Four bosons in a triple well, in one dimension

Four bosons (ħ = m = 1) move in the continuum on the whole line, in the potential v(x) = −4 exp(−(x + 3)²/0.5625) − 4 exp(−x²/0.5625) − 4 exp(−(x − 3)²/0.5625). They have the Rydberg-dressed repulsion w(r) = 2/[1 + r⁶]. E is the lowest level, and E′ the second level.

Bounds, including those on v and orbital energies, are rounded outwards (lower ones down, upper ones up). Gaps come from the printed numbers.

Cutting the line at ±9 with Neumann conditions can only lower E, and v ≥ −0.001 outside. With one, two, three or four particles out there, their repulsion dropped and the rest bounded as below, the energy is at least −7.324 − 0.001 = −7.325, −4.922 − 2 × 0.001 = −4.924, −2.478 − 3 × 0.001 = −2.481 or −4 × 0.001 = −0.004. So a lower bound for |x| < 9 holds on the whole line, up to −7.325.

Inside the cuts, orbitals 1 to 3 have energies of at least −2.478, −2.450, −2.422. Dropping w gives E ≥ −4 × 2.478 = −9.912.

A preliminary trial state gives E ≤ −8.14. Bazley's inequality w ≥ P[P(w + c)⁻¹P]⁻¹P − c holds for any projection P and shift c > 0. If P keeps the orbital products with energy under the cutoff −8.14 + 6c, all others stay at or above −8.14, and a finite matrix gives the bound. Projected singly, the pairs in the orbitals (1,1,1,1), even or odd under exchange, would trade means for harmonic means:
pair | number | ⟨w⟩ | 1/⟨1/(w + 0.05)⟩ − 0.05
(1,1) even | 6 | 0.649 | 0.037
First order is about −9.912 + 6 × 0.649 ≈ −6.018. The cutoff −7.84 keeps 15 states and gives −8.729. The best trial state's main configurations in the first eight orbitals have these uncertified weights.
orbitals | energy | in that matrix's lowest state | in the best trial state
(1,1,1,1) | −4 × 2.478 = −9.912 | 0.3844 | 0.3740
(1,1,2,2) | −2 × 2.478 − 2 × 2.450 = −9.856 | 0.2549 | 0.2456
(1,1,1,3) | −3 × 2.478 − 2.422 = −9.856 | 0.1017 | 0.1156
(1,3,3,3) | −2.478 − 3 × 2.422 = −9.744 | 0.0852 | 0.0950
(1,2,2,3) | −2.478 − 2 × 2.450 − 2.422 = −9.800 | 0.1169 | 0.0927
(1,1,3,3) | −2 × 2.478 − 2 × 2.422 = −9.800 | 0.0565 | 0.0436
all others | – | 0.0004 | 0.0335

Rayleigh–Ritz with walls at ±9 gives upper bounds, and gaps are relative to w's effect, 1.71.
c | cutoff | Neumann states | lower | upper | gap | time
0.05 | −7.84 | 15 | −8.73 | −8.11 | 36% | 40 ms
0.15 | −7.24 | 57 | −8.54 | −8.11 | 25% | 40 ms
0.5 | −5.14 | 164 | −8.29 | −8.18 | 6.4% | 70 ms
1 | −2.14 | 773 | −8.216 | −8.199 | 0.99% | 0.35 s
So −8.216 ≤ E ≤ −8.199. The trial state has ⟨Σw⟩ ≈ 1.54 and largest natural occupations 2.673, 0.708, 0.593, 0.010, with 1.28, 1.44 and 1.28 particles nearest to x = −3, 0 and 3.

The same method encloses the other states.
state | bound without w (inside the cuts) | main orbitals and weight | lower | upper | minus E
second level | −9.884 | (1,2,2,2), 38% | −8.133 | −8.116 | [0.066, 0.100]
third level | −9.856 | (3,3,3,3), 35% | −8.020 | −8.001 | [0.179, 0.215]

Other repulsions give:
w | E | E′ − E
0.2/[1 + r⁶] | [−9.69062, −9.69011] | [0.05825, 0.05929]
0.5/[1 + r⁶] | [−9.4294, −9.4268] | [0.0588, 0.0642]
1/[1 + r⁶] | [−9.0105, −9.0034] | [0.0601, 0.0748]
3/[1 + r⁶] | [−7.521, −7.472] | [0.040, 0.138]